Two-electron density-matrix bounds for 1H-1,2,4-triazole (C₂H₃N₃) with N2–H3 at 1.5 Å, (8e, 7o)

The model geometry is planar Cs, with these bond lengths in Å: C1–N1 1.35; C1–N3 1.31; C2–N1 1.31; C2–N2 1.35; N2–N3 1.34; C1–H1 1.07; C2–H2 1.07; N2–H3 1.01. Angles: N3–C1–N1 114°, C2–N1–C1 104°, H1–C1–N1 123°, H2–C2–N1 126°, H3–N2–N3 121°. From there N2–H3 is set to 1.5 Å, the pieces moving rigidly. H is the Coulomb Hamiltonian of 8 electrons in the 7 natural orbitals of a ¹A′ CASSCF/6-31G solution, with 14 inner orbitals (14 a′) kept full. This finite model is defined by its integrals in double precision, and its lower bounds say nothing about the continuum.

Orbitals (Cs labels; main atomic weights):
1 (a″): π(C2–N2, N2–N3); N2 2p 64%, C2 2p 18%
2 (a″): π(C1–N1, C2–N1); N1 2p 53%, C1 2p 27%
3 (a′): σ(N2–H3); N2 2p 47%, H3 1s 38%
4 (a″): π(C1–N3); N3 2p 45%, C2 2p 26%
5 (a″): π*(C–N, N–N); N3 2p 34%, C2 2p 24%, N2 2p 21%
6 (a′): σ*(N2–H3); H3 1s 60%, N2 2p 26%
7 (a″): π*(C1–N1, C2–N1); N1 2p 39%, C1 2p 29%, C2 2p 24%

The determinant Φ with occupations |2222000⟩ lies at −240.5597 hartree. E is H's lowest singlet eigenvalue, in millihartree (mEh) from there, and −E will be called the correlation energy. How closely does each positivity condition bound E, and what does it forbid?

Energy bounds are rounded outwards (lower ones down, upper ones up). The gaps and percentages that follow come from the printed numbers, and are rounded down where marked ≥.

⟨H⟩ is linear in the one- and two-electron density matrices (the moments), so its minimum under conditions that every state obeys is a lower bound, here certified in interval arithmetic. The minimizing moments are called the optimum. With annihilators a, occupations n = a†a and their total N, ⟨B†B⟩ ≥ 0 for any linear combination B of monomials aa (D), a†a† (Q) or a†a (G). For aaa (T1) or a†aa (T2), the three-electron terms cancel in ⟨B†B + BB†⟩ ≥ 0. The moments are spin-invariant, and obey the sum rules ⟨X(N − 8)⟩ = ⟨XS_z⟩ = 0 for X = 1 or a†a. So the 8 electrons form 10 singlet and 18 triplet pairs, and the 6 holes 6 and 9. The 365 distinct moments fill blocks of these sizes.
operators | A′ | A″
D, Q, spin 0 | 18 | 10
D, Q, spin 1 | 11 | 10
G, spin 0 | 29 | 20
G, spin 1 | 29 | 20
T1, spin 1/2 | 52 | 60
T1, spin 3/2 | 20 | 15
T2, spin 1/2 | 158 | 185
T2, spin 3/2 | 72 | 75

H couples Φ by V = 190 mEh to a function with occupations |2202020⟩ that lies Δ = 920 above it, so those two alone reach about Δ/2 − √(V² + Δ²/4) = −38. Full CI (260 ¹A′ functions) gives a state Ψ with the leading weights |2222000⟩ 0.889, |2202020⟩ 0.032, |2220200⟩ 0.021, |2022002⟩ 0.014, |2121101⟩ 0.013, |1221101⟩ 0.0055 and occupations 1.978, 1.946, 1.923, 1.923, 0.088, 0.077, 0.064. Ψ proves E ≤ −107.063 and is numerically exact, so a lower bound's gap to that is its own slack. Among cheaper upper bounds, CISD (51 functions) gives −99.6, CISDT (134 functions) gives −100.5 and CISDTQ (222 functions) gives −106.903.

In the ladder, Pauli caps each spin orbital at one electron. An eigenvalue is the least value of a condition's mean square over B with coefficients of norm 1, and the last column has those below −10⁻⁵ of the next two conditions, at each optimum.
conditions | E ≥ | gap | gap over −E | seconds | eigenvalues
D | −3730 | 3622.937 | 3384% | 0.09 | Q −3.0, G −12
D+Pauli | −2779 | 2671.937 | 2496% | 0.1 | Q −1.0, G −6.0
DQ | −381 | 273.937 | 256% | 0.1 | G −1.4, T1 −0.43
DG | −138.4 | 31.337 | 29% | 0.2 | Q −0.063, T1 −0.050
DQG | −120.19 | 13.127 | 12% | 0.2 | T1 −0.014, T2 −0.022
DQG+T1 | −110.94 | 3.877 | 3.6% | 0.4 | T2 −0.011
DQG+T2 | −107.502 | 0.439 | 0.41% | 2.6 | T1 −0.00021
DQG+T1+T2 | −107.478 | 0.415 | 0.39% | 2.8 | –

D alone lets orbital 2 [π(C1–N1, C2–N1)] hold 3.40 electrons, and Pauli closes 26% of the D gap.

The D+Pauli optimum violates Q, for example on orbital 3 [σ(N2–H3)]. For B = a†₃↑a†₃↓, B†B = (1−n₃↑)(1−n₃↓) = 1 − n₃↑ − n₃↓ + n₃↑n₃↓ has the mean 0.035 in Ψ, but −0.682 in that optimum. In all, Q closes 90% of the D+Pauli gap. Imposing this inequality alone gives E ≥ −2604, or 7.3% of the gain from Q.

The DQ optimum violates G, for example on orbitals 2 [π(C1–N1, C2–N1)] and 6 [σ*(N2–H3)]. For B = a†₂↑a₆↓, B†B = (1−n₂↑)n₆↓ = n₆↓ − n₂↑n₆↓ has the mean 0.002 in Ψ, but −0.151 in that optimum. In all, G closes 95% of the DQ gap. Imposing this inequality alone gains next to nothing. All of G on these 2 orbitals gains next to nothing.

The DG optimum violates Q, for example on orbitals 3 [σ(N2–H3)] and 6 [σ*(N2–H3)]. For B = a†₃↑a†₆↑, B†B = (1−n₃↑)(1−n₆↑) = 1 − n₃↑ − n₆↑ + n₃↑n₆↑ has the mean 0.001 in Ψ, but −0.008 in that optimum. In all, Q closes 58% of the DG gap. Imposing this inequality alone gives E ≥ −136.7, or 9.3% of the gain from Q. All of Q on these 2 orbitals gives E ≥ −136.5, or 10% of that gain.

The DQG optimum violates T1, for example on orbitals 2 [π(C1–N1, C2–N1)], 4 [π(C1–N3)], 5 [π*(C–N, N–N)] and 7 [π*(C1–N1, C2–N1)]. Take B₁ = a₅↑a₂↓a₂↑ and B₂ = a₇↑a₄↓a₂↑ (braces are anticommutators).
rounded mean of | Ψ | DQG
{B₁†, B₁} = n₂↑n₂↓n₅↑ + (1−n₂↑)(1−n₂↓)(1−n₅↑) = 1 − n₂↑ − n₂↓ − n₅↑ + n₂↑n₂↓ + n₂↑n₅↑ + n₂↓n₅↑ | 0.0470 | 0.0496
{B₂†, B₂} = n₂↑n₄↓n₇↑ + (1−n₂↑)(1−n₄↓)(1−n₇↑) | 0.0116 | 0.0014
{B₁†, B₂} = [n₂↑ + (1−n₂↑)]a†₂↓a†₅↑a₇↑a₄↓ = a†₂↓a†₅↑a₇↑a₄↓ | −0.0177 | −0.0167
In the last column the cross term's size exceeds the Cauchy–Schwarz limit √(0.0496×0.0014) = 0.0083. For B = B₁ + 2B₂, ⟨B†B + BB†⟩ = 0.0496 + 4×0.0014 − 4×0.0167 = −0.0116, against 0.0226 in Ψ. In all, T1 closes 70% of the DQG gap. Imposing this 2×2 block alone gives E ≥ −119.97, or 2.4% of the gain from T1. All of T1 on these 4 orbitals gives E ≥ −117.73, or 27% of that gain.

The DQG optimum violates T2, for example on orbitals 2 [π(C1–N1, C2–N1)], 4 [π(C1–N3)], 6 [σ*(N2–H3)] and 7 [π*(C1–N1, C2–N1)]. Take B₁ = a†₆↓a₇↑a₂↑ and B₂ = a†₆↓a₇↑a₄↑.
rounded mean of | Ψ | DQG
{B₁†, B₁} = n₂↑(1−n₆↓)n₇↑ + (1−n₂↑)n₆↓(1−n₇↑) = n₆↓ − n₂↑n₆↓ + n₂↑n₇↑ − n₆↓n₇↑ | 0.013 | 0.008
{B₂†, B₂} = n₄↑(1−n₆↓)n₇↑ + (1−n₄↑)n₆↓(1−n₇↑) | 0.019 | 0.000
{B₁†, B₂} = [(1−n₆↓)n₇↑ − n₆↓(1−n₇↑)]a†₂↑a₄↑ = −(n₆↓ − n₇↑)a†₂↑a₄↑ | 0.004 | 0.011
In the last column B₂ has a mean square of about zero, which by Cauchy–Schwarz leaves no room for such a cross term. For B = B₁ − B₂, ⟨B†B + BB†⟩ = 0.008 + 0.000 − 2×0.011 = −0.014, against 0.024 in Ψ. In all, T2 closes 97% of the DQG gap. Imposing this 2×2 block alone gives E ≥ −120.16, or 0.2% of the gain from T2. All of T2 on these 4 orbitals gives E ≥ −120.05, or 1.1% of that gain.

The DQG+T1 optimum violates T2, for example on orbitals 3 [σ(N2–H3)], 5 [π*(C–N, N–N)] and 6 [σ*(N2–H3)]. Take B₁ = a†₅↑a₆↑a₃↑ and B₂ = a†₅↓a₆↑a₃↓.
rounded mean of | Ψ | DQG+T1
{B₁†, B₁} = n₃↑(1−n₅↑)n₆↑ + (1−n₃↑)n₅↑(1−n₆↑) = n₅↑ − n₃↑n₅↑ + n₃↑n₆↑ − n₅↑n₆↑ | 0.0015 | 0.0020
{B₂†, B₂} = n₃↓(1−n₅↓)n₆↑ + (1−n₃↓)n₅↓(1−n₆↑) | 0.0016 | 0.0010
{B₁†, B₂} = −[n₆↑ + (1−n₆↑)]a†₃↑a†₅↓a₅↑a₃↓ = −a†₃↑a†₅↓a₅↑a₃↓ | −0.0009 | −0.0024
In the last column the cross term's size exceeds the Cauchy–Schwarz limit √(0.0020×0.0010) = 0.0014. For B = B₁ + B₂, ⟨B†B + BB†⟩ = 0.0020 + 0.0010 − 2×0.0024 = −0.0018, against 0.0013 in Ψ. In all, T2 closes 89% of the DQG+T1 gap. Imposing this 2×2 block alone gives E ≥ −110.92, or 0.6% of the gain from T2. All of T2 on these 3 orbitals gives E ≥ −110.90, or 1.2% of that gain.

The optima's moments, here and above, are uncertified. In this selection, n with no arrow counts both spins, and S is an orbital's spin.
rounded mean of | Ψ | DQG+T1+T2 | DQG+T1 | DQG | DQ
n₁ | 1.978 | 1.977 | 1.973 | 1.964 | 1.498
n₂ | 1.946 | 1.945 | 1.940 | 1.929 | 1.166
n₃ | 1.923 | 1.923 | 1.920 | 1.917 | 1.656
n₄ | 1.923 | 1.922 | 1.916 | 1.907 | 1.273
n₅ | 0.088 | 0.090 | 0.092 | 0.100 | 0.725
n₆ | 0.077 | 0.078 | 0.090 | 0.108 | 0.852
n₇ | 0.064 | 0.065 | 0.069 | 0.075 | 0.831
a†₆↑a†₆↓a₃↓a₃↑ | −0.183 | −0.183 | −0.184 | −0.184 | −0.074
a†₅↑a†₅↓a₄↓a₄↑ | −0.146 | −0.146 | −0.146 | −0.153 | −0.305
a†₇↑a†₇↓a₂↓a₂↑ | −0.122 | −0.122 | −0.126 | −0.149 | −0.082
S₂·S₅ | −0.010 | −0.010 | −0.010 | −0.011 | −0.059
S₅·S₇ | −0.010 | −0.010 | −0.010 | −0.003 | 0.024

So −107.478 ≤ E ≤ −107.063. CISD provably holds at least 99.6/120.19 ≥ 82.8% of the correlation energy by DQG, and 99.6/107.478 ≥ 92.6% by DQG+T1+T2.